# Ruling out fractional charges with products of consecutive integers: H₇⁻ as a centred hexagon with edges of 1.25 Å

H₇⁻, as a centred hexagon (centre last) with edges of 1.25 Å. We keep all 8 electrons, in 7 atom-centred combinations of RHF/6-31G orbitals. They are 1 = s(H1), 2 = s(H2), 3 = s(H3), 4 = s(H4), 5 = s(H5), 6 = s(H6), 7 = s(H7). Only h_pp and the Coulomb integrals (pp|qq) are kept, with the mean field of the other repulsion integrals included in h.

H = Σ h_pq E_pq + ½ Σ (pq|rs) (E_pq E_rs − δ_qr E_ps), where E_pq = a†_p↑ a_q↑ + a†_p↓ a_q↓. It is defined by these rounded integrals, in units of 5 millihartree, with h_pq = h_qp and (pq|rs) = (qp|rs) = (rs|pq). Any others are zero.
h11 = −451, h22 = −448, h33 = −448, h44 = −451, h55 = −448, h66 = −448, h77 = −565
(11|11) = 156, (11|22) = 74, (11|33) = 45, (11|44) = 39, (11|55) = 45, (11|66) = 74, (11|77) = 76, (22|22) = 138, (22|33) = 70, (22|44) = 45, (22|55) = 39, (22|66) = 46, (22|77) = 73, (33|33) = 138, (33|44) = 74, (33|55) = 46, (33|66) = 39, (33|77) = 73, (44|44) = 156, (44|55) = 74, (44|66) = 45, (44|77) = 76, (55|55) = 138, (55|66) = 70, (55|77) = 73, (66|66) = 138, (66|77) = 73, (77|77) = 177

Proved bounds with decimals are rounded down, and the gaps between bounds come from the printed numbers. Means, estimates and other approximate numbers below are rounded one at a time, so a list of them can miss its exact total in the last digit, and one that shows as zero may just be small. The bounds and gains that are used to compare choices come from unrounded coefficients, so a proof with rounded ones can differ from them. Choices that are combined are tuned again together, so their gains do not simply add.

With no hopping, H depends only on the occupations n_p, which are 0, 1 or 2 and add up to 8:
H = Σ h_pp n_p + ½ Σ (pp|pp) n_p (n_p − 1) + Σ_{p<q} (pp|qq) n_p n_q.
Its lowest value E belongs to the best way of assigning whole electrons to the atoms' orbitals. Finding that is hard in general, and a lower bound that is to stay tight as a real molecule's bonds are pulled apart has to solve a problem of this type. The aim is to prove which assignment is best without listing them all.

## Letting the occupations be any real numbers

Eliminate n7 with the total, and complete the square in each of the others. The weights are all positive, and the constant that is left gives E ≥ −1985.41. All the squares vanish when every orbital has the same potential, as in electronegativity equalization, which happens at
n ≈ (1.02, 1.24, 1.24, 1.02, 1.24, 1.24, 1.00).

## A good assignment

Rounding these so as to keep their total gives the occupations 1211111, with the energy −1953. Now try moving one electron at a time.
From 1211111, the best moves change the energy by 0 for 2 → 3, 0 for 2 → 5, 0 for 2 → 6 and 19 for 2 → 7. None of them lowers it, so E ≤ −1953.

## Using that they are integers

Any sum q of occupations, with signs, is an integer, so (q − k)(q − k − 1) ≥ 0 for every integer k. Products of any two of the n_p and 2 − n_p are nonnegative too. We may subtract positive multiples of these from H, so long as its quadratic part stays positive, and complete the squares again. A product can help only if it is negative where the bound is now reached. And if the proof is to be exact, the product must be zero for the best assignment.

So in each round we use the unrounded occupations to evaluate (q − k)(q − k − 1) for every short sum q, with the k that makes it lowest, and every product of two of the n_p and 2 − n_p. Each table below has up to ten of the negative ones, picked to favour those that are short, strongly negative, and zero for our assignment. Rounding their tuned multiples can make the quadratic part negative, so we try five choices of safety margin and number of decimals, and keep the first whose bound rounds up to the highest integer.

## Round 1

With sums of up to four occupations, there are 560 products to choose from.

| product | its value there | gain, if it alone is added (computed) |
| --- | --- | --- |
| (n2 − 1)(n2 − 2) | −0.18 | 2.5 |
| (n3 − 1)(n3 − 2) | −0.18 | 2.5 |
| (n5 − 1)(n5 − 2) | −0.18 | 2.5 |
| (n6 − 1)(n6 − 2) | −0.18 | 2.5 |
| (n2 + n3 − 2)(n2 + n3 − 3) | −0.25 | 8.2 |
| (n2 + n5 − 2)(n2 + n5 − 3) | −0.25 | 5.2 |
| (n2 + n6 − 2)(n2 + n6 − 3) | −0.25 | 5.2 |
| (n3 + n5 − 2)(n3 + n5 − 3) | −0.25 | 5.2 |
| (n3 + n6 − 2)(n3 + n6 − 3) | −0.25 | 5.2 |
| (n5 + n6 − 2)(n5 + n6 − 3) | −0.25 | 8.2 |

Each of these is zero for 1211111.

Tuning all the multiples together, and leaving out those that add little, subtract
30(n2 − 1)(n2 − 2) + 30(n3 − 1)(n3 − 2) + 13(n6 − 1)(n6 − 2) + 5(n2 + n3 − 2)(n2 + n3 − 3) + 30(n5 + n6 − 2)(n5 + n6 − 3)
Completing the squares exactly then gives E ≥ −1967.34.

## Round 2

With the best multiples the quadratic part becomes flat in some directions, so the bound is now reached on a whole line or plane, and what matters is a product's mean over a distribution there. The distribution that the products so far can't rule out has means and variances of about
(1.24, 1.00, 1.03, 1.19, 1.28, 1.11, 1.16) and (0.02, 0.00, 0.03, 0.01, 0.03, 0.10, 0.01).

| product | its mean there | gain, if it alone is added (computed) |
| --- | --- | --- |
| (n1 − 1)(n1 − 2) | −0.16 | 1.6 |
| (n4 − 1)(n4 − 2) | −0.15 | 1.2 |
| (n5 − 1)(n5 − 2) | −0.17 | 1.3 |
| (n7 − 1)(n7 − 2) | −0.13 | 0.9 |
| (n1 + n5 − 2)(n1 + n5 − 3) | −0.25 | 3.3 |
| (n1 + n6 − 2)(n1 + n6 − 3) | −0.20 | 2.1 |
| (n3 + n5 − 2)(n3 + n5 − 3) | −0.21 | 1.3 |
| (n4 + n5 − 2)(n4 + n5 − 3) | −0.24 | 4.2 |
| (n4 + n7 − 2)(n4 + n7 − 3) | −0.20 | 1.6 |
| (n5 + n7 − 2)(n5 + n7 − 3) | −0.24 | 4.0 |

Each of these is zero for 1211111.

Tuning all the multiples together, and leaving out those that add little, subtract in all
29(n2 − 1)(n2 − 2) + 29(n3 − 1)(n3 − 2) + 27(n6 − 1)(n6 − 2) + 15(n2 + n3 − 2)(n2 + n3 − 3) + 15(n5 + n6 − 2)(n5 + n6 − 3) + 12(n1 − 1)(n1 − 2) + 12(n4 − 1)(n4 − 2) + 27(n5 − 1)(n5 − 2) + 17(n7 − 1)(n7 − 2) + 4(n1 + n6 − 2)(n1 + n6 − 3) + 4(n4 + n5 − 2)(n4 + n5 − 3)
Completing the squares exactly then gives E ≥ −1955.84.

## Round 3

With the best multiples the quadratic part becomes flat in some directions, so the bound is now reached on a whole line or plane, and what matters is a product's mean over a distribution there. The distribution that the products so far can't rule out has means and variances of about
(1.03, 1.46, 1.46, 1.03, 1.01, 1.01, 1.00) and (0.03, 0.25, 0.25, 0.03, 0.01, 0.01, 0.00).

| product | its mean there | gain, if it alone is added (computed) |
| --- | --- | --- |
| (n1 + n2 − 2)(n1 + n2 − 3) | −0.15 | 0.4 |
| (n3 + n4 − 2)(n3 + n4 − 3) | −0.15 | 0.4 |
| (n1 + n2 + n5 − 3)(n1 + n2 + n5 − 4) | −0.16 | 0.3 |
| (n1 + n2 + n7 − 3)(n1 + n2 + n7 − 4) | −0.15 | 0.2 |
| (n1 + n2 − n4 − 1)(n1 + n2 − n4 − 2) | −0.21 | 0.5 |
| (n1 − n3 − n4 + 2)(n1 − n3 − n4 + 1) | −0.21 | 0.5 |
| (n3 + n4 + n6 − 3)(n3 + n4 + n6 − 4) | −0.16 | 0.3 |
| (n3 + n4 + n7 − 3)(n3 + n4 + n7 − 4) | −0.15 | 0.2 |
| (n1 + n2 + n5 − n4 − 2)(n1 + n2 + n5 − n4 − 3) | −0.22 | 0.2 |
| (n1 + n2 + n6 − n4 − 2)(n1 + n2 + n6 − n4 − 3) | −0.22 | 1.1 |

Each of these is zero for 1211111.

Tuning all the multiples together, and leaving out those that add little, subtract in all
19(n2 − 1)(n2 − 2) + 27.1(n3 − 1)(n3 − 2) + 19(n6 − 1)(n6 − 2) + 15.5(n2 + n3 − 2)(n2 + n3 − 3) + 15.5(n5 + n6 − 2)(n5 + n6 − 3) + 5.5(n1 − 1)(n1 − 2) + 13.6(n4 − 1)(n4 − 2) + 27.1(n5 − 1)(n5 − 2) + 15.7(n7 − 1)(n7 − 2) + 11.2(n1 + n6 − 2)(n1 + n6 − 3) + 3.1(n4 + n5 − 2)(n4 + n5 − 3) + 11.2(n1 + n2 − 2)(n1 + n2 − 3) + 3.1(n3 + n4 − 2)(n3 + n4 − 3) + 6.5(n1 + n2 + n6 − n4 − 2)(n1 + n2 + n6 − n4 − 3)
Completing the squares exactly then gives E ≥ −1953.37.

## Result

Every assignment has an integer energy, so the bound can be rounded up. That proves that E = −1953 exactly for this Hamiltonian, and that no assignment is better than 1211111. Letting the occupations be any real numbers made the first bound too low by about 162 millihartree.

# The same method for H₇⁻ as a centred hexagon with edges of 1.55 Å

H₇⁻, as a centred hexagon (centre last) with edges of 1.55 Å. We keep all 8 electrons, in 7 atom-centred combinations of RHF/6-31G orbitals. They are 1 = s(H1), 2 = s(H2), 3 = s(H3), 4 = s(H4), 5 = s(H5), 6 = s(H6), 7 = s(H7). Only h_pp and the Coulomb integrals (pp|qq) are kept, with the mean field of the other repulsion integrals included in h.

H = Σ h_pq E_pq + ½ Σ (pq|rs) (E_pq E_rs − δ_qr E_ps), where E_pq = a†_p↑ a_q↑ + a†_p↓ a_q↓. It is defined by these rounded integrals, in units of 5 millihartree, with h_pq = h_qp and (pq|rs) = (qp|rs) = (rs|pq). Any others are zero.
h11 = −401, h22 = −399, h33 = −399, h44 = −401, h55 = −399, h66 = −399, h77 = −488
(11|11) = 143, (11|22) = 64, (11|33) = 38, (11|44) = 33, (11|55) = 38, (11|66) = 64, (11|77) = 64, (22|22) = 130, (22|33) = 61, (22|44) = 38, (22|55) = 33, (22|66) = 39, (22|77) = 63, (33|33) = 130, (33|44) = 64, (33|55) = 39, (33|66) = 33, (33|77) = 63, (44|44) = 143, (44|55) = 64, (44|66) = 38, (44|77) = 64, (55|55) = 130, (55|66) = 61, (55|77) = 63, (66|66) = 130, (66|77) = 63, (77|77) = 159

With no hopping, H depends only on the occupations n_p, which are 0, 1 or 2 and add up to 8:
H = Σ h_pp n_p + ½ Σ (pp|pp) n_p (n_p − 1) + Σ_{p<q} (pp|qq) n_p n_q.
Its lowest value E belongs to the best way of assigning whole electrons to the atoms' orbitals.

## Letting the occupations be any real numbers

Eliminate n7 with the total, and complete the square in each of the others. The weights are all positive, and the constant that is left gives E ≥ −1802.90. All the squares vanish when every orbital has the same potential, as in electronegativity equalization, which happens at
n ≈ (1.08, 1.23, 1.23, 1.08, 1.23, 1.23, 0.93).

## A good assignment

Rounding these so as to keep their total gives the occupations 1211111, with the energy −1770. Now try moving one electron at a time.
From 1211111, the best moves change the energy by 14 for 2 → 1, 0 for 2 → 3, 0 for 2 → 5 and 0 for 2 → 6. None of them lowers it, so E ≤ −1770.

## Round 1

With sums of up to four occupations, there are 560 products to choose from.

| product | its value there | gain, if it alone is added (computed) |
| --- | --- | --- |
| (n2 − 1)(n2 − 2) | −0.18 | 2.2 |
| (n3 − 1)(n3 − 2) | −0.18 | 2.2 |
| (n5 − 1)(n5 − 2) | −0.18 | 2.2 |
| (n6 − 1)(n6 − 2) | −0.18 | 2.2 |
| (n2 + n3 − 2)(n2 + n3 − 3) | −0.25 | 7.2 |
| (n2 + n5 − 2)(n2 + n5 − 3) | −0.25 | 4.7 |
| (n2 + n6 − 2)(n2 + n6 − 3) | −0.25 | 4.7 |
| (n3 + n5 − 2)(n3 + n5 − 3) | −0.25 | 4.7 |
| (n3 + n6 − 2)(n3 + n6 − 3) | −0.25 | 4.7 |
| (n5 + n6 − 2)(n5 + n6 − 3) | −0.25 | 7.2 |

Each of these is zero for 1211111.

Tuning all the multiples together, and leaving out those that add little, subtract
7(n2 − 1)(n2 − 2) + 30(n5 − 1)(n5 − 2) + 30(n6 − 1)(n6 − 2) + 31(n2 + n3 − 2)(n2 + n3 − 3)
Completing the squares exactly then gives E ≥ −1786.82.

## Round 2

With the best multiples the quadratic part becomes flat in some directions, so the bound is now reached on a whole line or plane, and what matters is a product's mean over a distribution there. The distribution that the products so far can't rule out has means and variances of about
(1.31, 1.05, 1.15, 1.28, 1.07, 1.02, 1.11) and (0.02, 0.05, 0.03, 0.00, 0.07, 0.02, 0.01).

| product | its mean there | gain, if it alone is added (computed) |
| --- | --- | --- |
| (n1 − 1)(n1 − 2) | −0.19 | 2.0 |
| (n4 − 1)(n4 − 2) | −0.20 | 1.8 |
| (n1 + n2 − 2)(n1 + n2 − 3) | −0.23 | 2.8 |
| (n1 + n3 − 2)(n1 + n3 − 3) | −0.25 | 2.9 |
| (n1 + n4 − 2)(n1 + n4 − 3) | −0.20 | 1.8 |
| (n1 + n6 − 2)(n1 + n6 − 3) | −0.22 | 0.8 |
| (n2 + n4 − 2)(n2 + n4 − 3) | −0.19 | 1.7 |
| (n3 + n4 − 2)(n3 + n4 − 3) | −0.23 | 3.9 |
| (n4 + n6 − 2)(n4 + n6 − 3) | −0.20 | 0.1 |
| (n4 + n7 − 2)(n4 + n7 − 3) | −0.22 | 1.0 |

Each of these is zero for 1211111.

Tuning all the multiples together, and leaving out those that add little, subtract in all
28.8(n5 − 1)(n5 − 2) + 17.5(n6 − 1)(n6 − 2) + 23.3(n2 + n3 − 2)(n2 + n3 − 3) + 18.2(n1 + n2 − 2)(n1 + n2 − 3) + 12.1(n1 + n3 − 2)(n1 + n3 − 3) + 14.1(n1 + n6 − 2)(n1 + n6 − 3) + 11.7(n2 + n4 − 2)(n2 + n4 − 3) + 17.2(n3 + n4 − 2)(n3 + n4 − 3) + 6.5(n4 + n7 − 2)(n4 + n7 − 3)
Completing the squares exactly then gives E ≥ −1774.20.

## Round 3

With the best multiples the quadratic part becomes flat in some directions, so the bound is now reached on a whole line or plane, and what matters is a product's mean over a distribution there. The distribution that the products so far can't rule out has means and variances of about
(0.99, 1.09, 1.04, 1.00, 1.43, 1.28, 1.18) and (0.01, 0.08, 0.01, 0.09, 0.24, 0.20, 0.01).

| product | its mean there | gain, if it alone is added (computed) |
| --- | --- | --- |
| (n7 − 1)(n7 − 2) | −0.14 | 0.6 |
| (n2 + n6 − 2)(n2 + n6 − 3) | −0.16 | 0.9 |
| (n2 + n7 − 2)(n2 + n7 − 3) | −0.15 | 0.4 |
| (n3 + n7 − 2)(n3 + n7 − 3) | −0.17 | 0.6 |
| (n4 + n5 − 2)(n4 + n5 − 3) | −0.20 | 1.0 |
| (n4 − n6 + 1)(n4 − n6) | −0.16 | 0.4 |
| (n5 + n6 − 2)(n5 + n6 − 3) | −0.19 | 0.7 |
| (n2 + n3 + n6 − 3)(n2 + n3 + n6 − 4) | −0.22 | 0.6 |
| (n2 + n6 − n4 − 1)(n2 + n6 − n4 − 2) | −0.23 | 0.8 |
| (n4 + n5 + n7 − 3)(n4 + n5 + n7 − 4) | −0.23 | 0.6 |

Each of these is zero for 1211111.

Tuning all the multiples together, and leaving out those that add little, subtract in all
19(n5 − 1)(n5 − 2) + 15(n6 − 1)(n6 − 2) + 20(n2 + n3 − 2)(n2 + n3 − 3) + 20(n1 + n2 − 2)(n1 + n2 − 3) + 7(n1 + n3 − 2)(n1 + n3 − 3) + 16(n1 + n6 − 2)(n1 + n6 − 3) + 6(n2 + n4 − 2)(n2 + n4 − 3) + 18(n3 + n4 − 2)(n3 + n4 − 3) + 4(n4 + n7 − 2)(n4 + n7 − 3) + 5(n2 + n6 − 2)(n2 + n6 − 3) + 5(n2 + n7 − 2)(n2 + n7 − 3) + 6(n3 + n7 − 2)(n3 + n7 − 3) + 12(n4 + n5 − 2)(n4 + n5 − 3) + 8(n5 + n6 − 2)(n5 + n6 − 3)
Completing the squares exactly then gives E ≥ −1770.70.

## Result

Every assignment has an integer energy, so the bound can be rounded up. That proves that E = −1770 exactly for this Hamiltonian, and that no assignment is better than 1211111. Letting the occupations be any real numbers made the first bound too low by about 165 millihartree.

# The same method for H₇⁻ as a centred hexagon with edges of 2.35 Å

H₇⁻, as a centred hexagon (centre last) with edges of 2.35 Å. We keep all 8 electrons, in 7 atom-centred combinations of RHF/6-31G orbitals. They are 1 = s(H1), 2 = s(H2), 3 = s(H3), 4 = s(H4), 5 = s(H5), 6 = s(H6), 7 = s(H7). Only h_pp and the Coulomb integrals (pp|qq) are kept, with the mean field of the other repulsion integrals included in h.

H = Σ h_pq E_pq + ½ Σ (pq|rs) (E_pq E_rs − δ_qr E_ps), where E_pq = a†_p↑ a_q↑ + a†_p↓ a_q↓. It is defined by these rounded integrals, in units of 5 millihartree, with h_pq = h_qp and (pq|rs) = (qp|rs) = (rs|pq). Any others are zero.
h11 = −311, h22 = −310, h33 = −310, h44 = −311, h55 = −310, h66 = −310, h77 = −369
(11|11) = 126, (11|22) = 46, (11|33) = 26, (11|44) = 23, (11|55) = 26, (11|66) = 46, (11|77) = 45, (22|22) = 120, (22|33) = 44, (22|44) = 26, (22|55) = 23, (22|66) = 27, (22|77) = 45, (33|33) = 120, (33|44) = 46, (33|55) = 27, (33|66) = 23, (33|77) = 45, (44|44) = 126, (44|55) = 46, (44|66) = 26, (44|77) = 45, (55|55) = 120, (55|66) = 44, (55|77) = 45, (66|66) = 120, (66|77) = 45, (77|77) = 135

With no hopping, H depends only on the occupations n_p, which are 0, 1 or 2 and add up to 8:
H = Σ h_pp n_p + ½ Σ (pp|pp) n_p (n_p − 1) + Σ_{p<q} (pp|qq) n_p n_q.
Its lowest value E belongs to the best way of assigning whole electrons to the atoms' orbitals.

## Letting the occupations be any real numbers

Eliminate n7 with the total, and complete the square in each of the others. The weights are all positive, and the constant that is left gives E ≥ −1476.20. All the squares vanish when every orbital has the same potential, as in electronegativity equalization, which happens at
n ≈ (1.14, 1.19, 1.19, 1.14, 1.19, 1.19, 0.96).

## A good assignment

Rounding these so as to keep their total gives the occupations 1211111, with the energy −1441. Now try moving one electron at a time.
From 1211111, the best moves change the energy by 6 for 2 → 1, 0 for 2 → 3, 0 for 2 → 5 and 0 for 2 → 6. None of them lowers it, so E ≤ −1441.

## Round 1

With sums of up to four occupations, there are 560 products to choose from.

| product | its value there | gain, if it alone is added (computed) |
| --- | --- | --- |
| (n2 − 1)(n2 − 2) | −0.16 | 1.7 |
| (n3 − 1)(n3 − 2) | −0.16 | 1.7 |
| (n5 − 1)(n5 − 2) | −0.16 | 1.7 |
| (n6 − 1)(n6 − 2) | −0.16 | 1.7 |
| (n2 + n3 − 2)(n2 + n3 − 3) | −0.24 | 5.1 |
| (n2 + n5 − 2)(n2 + n5 − 3) | −0.24 | 3.7 |
| (n2 + n6 − 2)(n2 + n6 − 3) | −0.24 | 3.8 |
| (n3 + n5 − 2)(n3 + n5 − 3) | −0.24 | 3.8 |
| (n3 + n6 − 2)(n3 + n6 − 3) | −0.24 | 3.7 |
| (n5 + n6 − 2)(n5 + n6 − 3) | −0.24 | 5.1 |

Each of these is zero for 1211111.

Tuning all the multiples together, and leaving out those that add little, subtract
33(n2 − 1)(n2 − 2) + 33(n3 − 1)(n3 − 2) + 33(n5 − 1)(n5 − 2) + 33(n6 − 1)(n6 − 2)
Completing the squares exactly then gives E ≥ −1463.37.

## Round 2

With the best multiples, the squares now vanish at n ≈ (1.40, 1.00, 1.00, 1.40, 1.00, 1.00, 1.21).

| product | its value there | gain, if it alone is added (computed) |
| --- | --- | --- |
| (n1 − 1)(n1 − 2) | −0.24 | 6.0 |
| (n4 − 1)(n4 − 2) | −0.24 | 6.0 |
| (n7 − 1)(n7 − 2) | −0.17 | 2.2 |
| (n1 + n2 − 2)(n1 + n2 − 3) | −0.24 | 3.8 |
| (n1 + n3 − 2)(n1 + n3 − 3) | −0.24 | 2.0 |
| (n1 + n5 − 2)(n1 + n5 − 3) | −0.24 | 2.0 |
| (n1 + n6 − 2)(n1 + n6 − 3) | −0.24 | 3.8 |
| (n1 + n7 − 2)(n1 + n7 − 3) | −0.24 | 4.8 |
| (n2 + n4 − 2)(n2 + n4 − 3) | −0.24 | 2.0 |
| (n3 + n4 − 2)(n3 + n4 − 3) | −0.24 | 3.8 |

Each of these is zero for 1211111.

Tuning all the multiples together, and leaving out those that add little, subtract in all
28(n2 − 1)(n2 − 2) + 33(n3 − 1)(n3 − 2) + 33(n5 − 1)(n5 − 2) + 28(n6 − 1)(n6 − 2) + 22.5(n1 − 1)(n1 − 2) + 27(n4 − 1)(n4 − 2) + 19(n7 − 1)(n7 − 2) + 10.3(n1 + n2 − 2)(n1 + n2 − 3) + 10.3(n1 + n6 − 2)(n1 + n6 − 3)
Completing the squares exactly then gives E ≥ −1447.93.

## Round 3

With the best multiples the quadratic part becomes flat in some directions, so the bound is now reached on a whole line or plane, and what matters is a product's mean over a distribution there. The distribution that the products so far can't rule out has means and variances of about
(1.00, 1.18, 1.27, 1.10, 1.27, 1.18, 1.00) and (0.00, 0.15, 0.20, 0.09, 0.20, 0.15, 0.00).

| product | its mean there | gain, if it alone is added (computed) |
| --- | --- | --- |
| (n2 + n3 − 2)(n2 + n3 − 3) | −0.23 | 1.5 |
| (n3 + n4 − 2)(n3 + n4 − 3) | −0.18 | 0.4 |
| (n4 + n5 − 2)(n4 + n5 − 3) | −0.18 | 0.4 |
| (n5 + n6 − 2)(n5 + n6 − 3) | −0.23 | 1.5 |
| (n1 + n2 + n3 − 3)(n1 + n2 + n3 − 4) | −0.23 | 1.5 |
| (n1 + n5 + n6 − 3)(n1 + n5 + n6 − 4) | −0.23 | 1.5 |
| (n2 + n3 + n4 − 3)(n2 + n3 + n4 − 4) | −0.21 | 1.2 |
| (n2 + n3 + n7 − 3)(n2 + n3 + n7 − 4) | −0.21 | 1.2 |
| (n4 + n5 + n6 − 3)(n4 + n5 + n6 − 4) | −0.21 | 1.2 |
| (n5 + n6 + n7 − 3)(n5 + n6 + n7 − 4) | −0.21 | 1.2 |

Each of these is zero for 1211111.

Tuning all the multiples together, and leaving out those that add little, subtract in all
22.3(n2 − 1)(n2 − 2) + 22.3(n3 − 1)(n3 − 2) + 22.3(n5 − 1)(n5 − 2) + 22.3(n6 − 1)(n6 − 2) + 18.8(n1 − 1)(n1 − 2) + 18.8(n4 − 1)(n4 − 2) + 18.7(n7 − 1)(n7 − 2) + 13.4(n1 + n2 − 2)(n1 + n2 − 3) + 13.4(n1 + n6 − 2)(n1 + n6 − 3) + 10.5(n2 + n3 − 2)(n2 + n3 − 3) + 13.4(n3 + n4 − 2)(n3 + n4 − 3) + 13.4(n4 + n5 − 2)(n4 + n5 − 3) + 10.5(n5 + n6 − 2)(n5 + n6 − 3)
Completing the squares exactly then gives E ≥ −1442.23.

## Round 4

With the best multiples the quadratic part becomes flat in some directions, so the bound is now reached on a whole line or plane, and what matters is a product's mean over a distribution there. The distribution that the products so far can't rule out has means and variances of about
(1.00, 1.25, 1.25, 1.00, 1.25, 1.25, 1.00) and (0.00, 0.19, 0.19, 0.00, 0.19, 0.19, 0.00).

| product | its mean there | gain, if it alone is added (computed) |
| --- | --- | --- |
| (n2 + n6 − 2)(n2 + n6 − 3) | −0.25 | 0.9 |
| (n3 + n5 − 2)(n3 + n5 − 3) | −0.25 | 0.9 |
| (n1 + n2 + n6 − 3)(n1 + n2 + n6 − 4) | −0.25 | 0.9 |
| (n1 + n3 + n5 − 3)(n1 + n3 + n5 − 4) | −0.25 | 0.9 |
| (n2 + n4 + n6 − 3)(n2 + n4 + n6 − 4) | −0.25 | 0.9 |
| (n2 + n6 + n7 − 3)(n2 + n6 + n7 − 4) | −0.25 | 0.9 |
| (n2 + n6 − n4 − 1)(n2 + n6 − n4 − 2) | −0.25 | 0.6 |
| (n2 + n6 − n7 − 1)(n2 + n6 − n7 − 2) | −0.25 | 0.6 |
| (n3 + n4 + n5 − 3)(n3 + n4 + n5 − 4) | −0.25 | 0.9 |
| (n3 + n5 + n7 − 3)(n3 + n5 + n7 − 4) | −0.25 | 0.9 |

Each of these is zero for 1211111.

Tuning all the multiples together, and leaving out those that add little, subtract in all
25.9(n2 − 1)(n2 − 2) + 25.9(n3 − 1)(n3 − 2) + 25.9(n5 − 1)(n5 − 2) + 25.9(n6 − 1)(n6 − 2) + 22.5(n1 − 1)(n1 − 2) + 22.5(n4 − 1)(n4 − 2) + 18.9(n7 − 1)(n7 − 2) + 10(n1 + n2 − 2)(n1 + n2 − 3) + 10(n1 + n6 − 2)(n1 + n6 − 3) + 10.5(n2 + n3 − 2)(n2 + n3 − 3) + 10(n3 + n4 − 2)(n3 + n4 − 3) + 10(n4 + n5 − 2)(n4 + n5 − 3) + 10.5(n5 + n6 − 2)(n5 + n6 − 3) + 2(n2 + n6 + n7 − 3)(n2 + n6 + n7 − 4) + 2(n3 + n5 + n7 − 3)(n3 + n5 + n7 − 4)
Completing the squares exactly then gives E ≥ −1441.08.

## Result

Every assignment has an integer energy, so the bound can be rounded up. That proves that E = −1441 exactly for this Hamiltonian, and that no assignment is better than 1211111. Letting the occupations be any real numbers made the first bound too low by about 176 millihartree.